Consistent marginals for the spin-1 XX sawtooth chain with a field along x and biquadratic exchange

Each cell n ∈ ℤ has spins aₙ and bₙ of length 1 (ħ = 1), and

H = Σₙ [aˣₙbˣₙ + aʸₙbʸₙ + bˣₙaˣₙ₊₁ + bʸₙaʸₙ₊₁ + 0.5 (aˣₙaˣₙ₊₁ + aʸₙaʸₙ₊₁) − 2 (aˣₙ + bˣₙ) − 0.5 [(aₙ·bₙ)² + (bₙ·aₙ₊₁)²]].

Bound the ground-state energy per cell, e, by requiring a cluster's density matrix to look translation invariant.

Gaps and percentages come from the printed, rounded numbers, unless stated otherwise.

On the consecutive sites a₁, b₁, a₂, b₂ (written a₁…b₂), sharing each term equally among its copies gives

K = (1/2) (aˣ₁bˣ₁ + aʸ₁bʸ₁ + aˣ₂bˣ₂ + aʸ₂bʸ₂ + aˣ₁aˣ₂ + aʸ₁aʸ₂) + bˣ₁aˣ₂ + bʸ₁aʸ₂ − aˣ₁ − aˣ₂ − bˣ₁ − bˣ₂ − (1/4) [(a₁·b₁)² + (a₂·b₂)²] − (1/2) (b₁·a₂)²,

whose translates add up to H. The lowest of the 81 levels of K is −6.2679. So e ≥ −6.268 (bounds are verified and rounded outwards). Averaged over translations, the true state has the same reduced density matrix (marginal) on a₁b₁ and a₂b₂, and minimizing ⟨K⟩ under that condition raises the bound to −5.064. To see what matters, each row below requires one more operator to have the same mean on all its copies in the cluster. Each was picked for its gain and simplicity, from up to 13 tried at that step.

operator | copies' means in the previous optimal density matrix | e ≥ | part of the full gain so far | lost if only this row is dropped (from unrounded values)
aˣₙ | 0.99, −0.37 | −5.492 | 64% | 13%
bˣₙ | −0.10, 0.93 | −5.224 | 87% | 19%
(aˣₙ)²(bᶻₙ)² | 0.38, 0.15 | −5.141 | 94% | 2%
(aᶻₙ)²(bˣₙ)² | 0.16, 0.35 | −5.112 | 96% | 3%
aˣₙbˣₙ + aʸₙbʸₙ | −0.55, −0.73 | −5.096 | 97% | 2%
(aₙ·bₙ)² | 2.57, 2.39 | −5.086 | 98% | 0.8%

The multipliers of these conditions add terms that cancel between translates. Rounded, they give the certificate

K′ = 0.9 (aˣ₁bˣ₁ + aʸ₁bʸ₁) + 0.1 (aˣ₂bˣ₂ + aʸ₂bʸ₂) + bˣ₁aˣ₂ + bʸ₁aʸ₂ + 0.5 (aˣ₁aˣ₂ + aʸ₁aʸ₂) − 0.6 aˣ₁ − 1.4 aˣ₂ − 1.7 bˣ₁ − 0.3 bˣ₂ − 0.1 (a₁·b₁)² − 0.4 (a₂·b₂)² − 0.5 (b₁·a₂)² + 0.2 (aˣ₁)²(bᶻ₁)² − 0.2 (aˣ₂)²(bᶻ₂)² − 0.3 (aᶻ₁)²(bˣ₁)² + 0.3 (aᶻ₂)²(bˣ₂)².

The lowest of the 81 levels of K′ is −5.1093. So e ≥ −5.110. The last row's −5.086 uses the multipliers before rounding, and the full −5.064 uses all the conditions, in separate certificates.

Matrix-product states of bond dimension χ give e ≤ −4.480 (χ = 2), −4.953 (χ = 4), −4.960 (χ = 8) and −4.961 (χ = 16 to 32). The best product state found has −4.187, so the correlation energy is about 0.774. The table's three lower bounds impose no condition, equal means for the terms of H, and equal marginals. The gap from the third to −4.961 is given relative to the correlation energy.

best cluster tried of each length | states | no condition | terms of H | marginals | gap | time
a₁b₁a₂ | 27 | −5.475 | −5.475 | −5.475 | 66% | 0.02 s
a₁…b₂ | 81 | −6.268 | −5.185 | −5.064 | 13% | 0.1 s
b₁…b₃ | 243 | −5.309 | −5.099 | −5.021 | 7.8% | 2 s

Hence −5.021 ≤ e ≤ −4.961. The lower bound comes from the marginals on b₁…b₃, by a separate certificate that is not printed. On b₁…b₃, operators outside H close 57% of the gap left at −5.099.

uncertified mean (a selection) | optimum on 4 spins | on 5 | trial state
aˣₙbˣₙ + aʸₙbʸₙ | −0.722 | −0.794 | −0.700
bˣₙaˣₙ₊₁ + bʸₙaʸₙ₊₁ | −0.771 | −0.794 | −0.700
aˣₙaˣₙ₊₁ + aʸₙaʸₙ₊₁ | 0.186 | 0.298 | 0.147
aˣₙ | 0.214 | 0.192 | 0.186
bˣₙ | 0.326 | 0.293 | 0.376
(aₙ·bₙ)² | 2.500 | 2.612 | 2.511
(bₙ·aₙ₊₁)² | 2.666 | 2.612 | 2.511
(aˣₙ)²(bᶻₙ)² | 0.331 | 0.320 | 0.292

The optimum has entropy 1.39 bits on a₁…b₂ but 1.90 on a₁b₁, a drop that no translation-invariant state can have. On b₁…b₃ the drop is 1.2 bits.

With coefficient g on O = (aₙ·bₙ)² + (bₙ·aₙ₊₁)², equal marginals within b₁…b₃ and freshly optimized trial states with χ ≤ 16 give:

g | e ≥ | e ≤ | product state | gap | ⟨O⟩ at the optimum | in the trial state
−0.25 | −3.768 | −3.746 | −3.317 | 5.1% | 4.768 | 4.641
−0.5 | −5.021 | −4.961 | −4.187 | 7.8% | 5.223 | 5.021
−0.75 | −6.356 | −6.241 | −5.092 | 10% | 5.399 | 5.197
−1 | −7.711 | −7.554 | −6.018 | 10% | 5.444 | 5.299
−1.5 | −10.456 | −10.234 | −7.915 | 9.6% | 5.539 | 5.410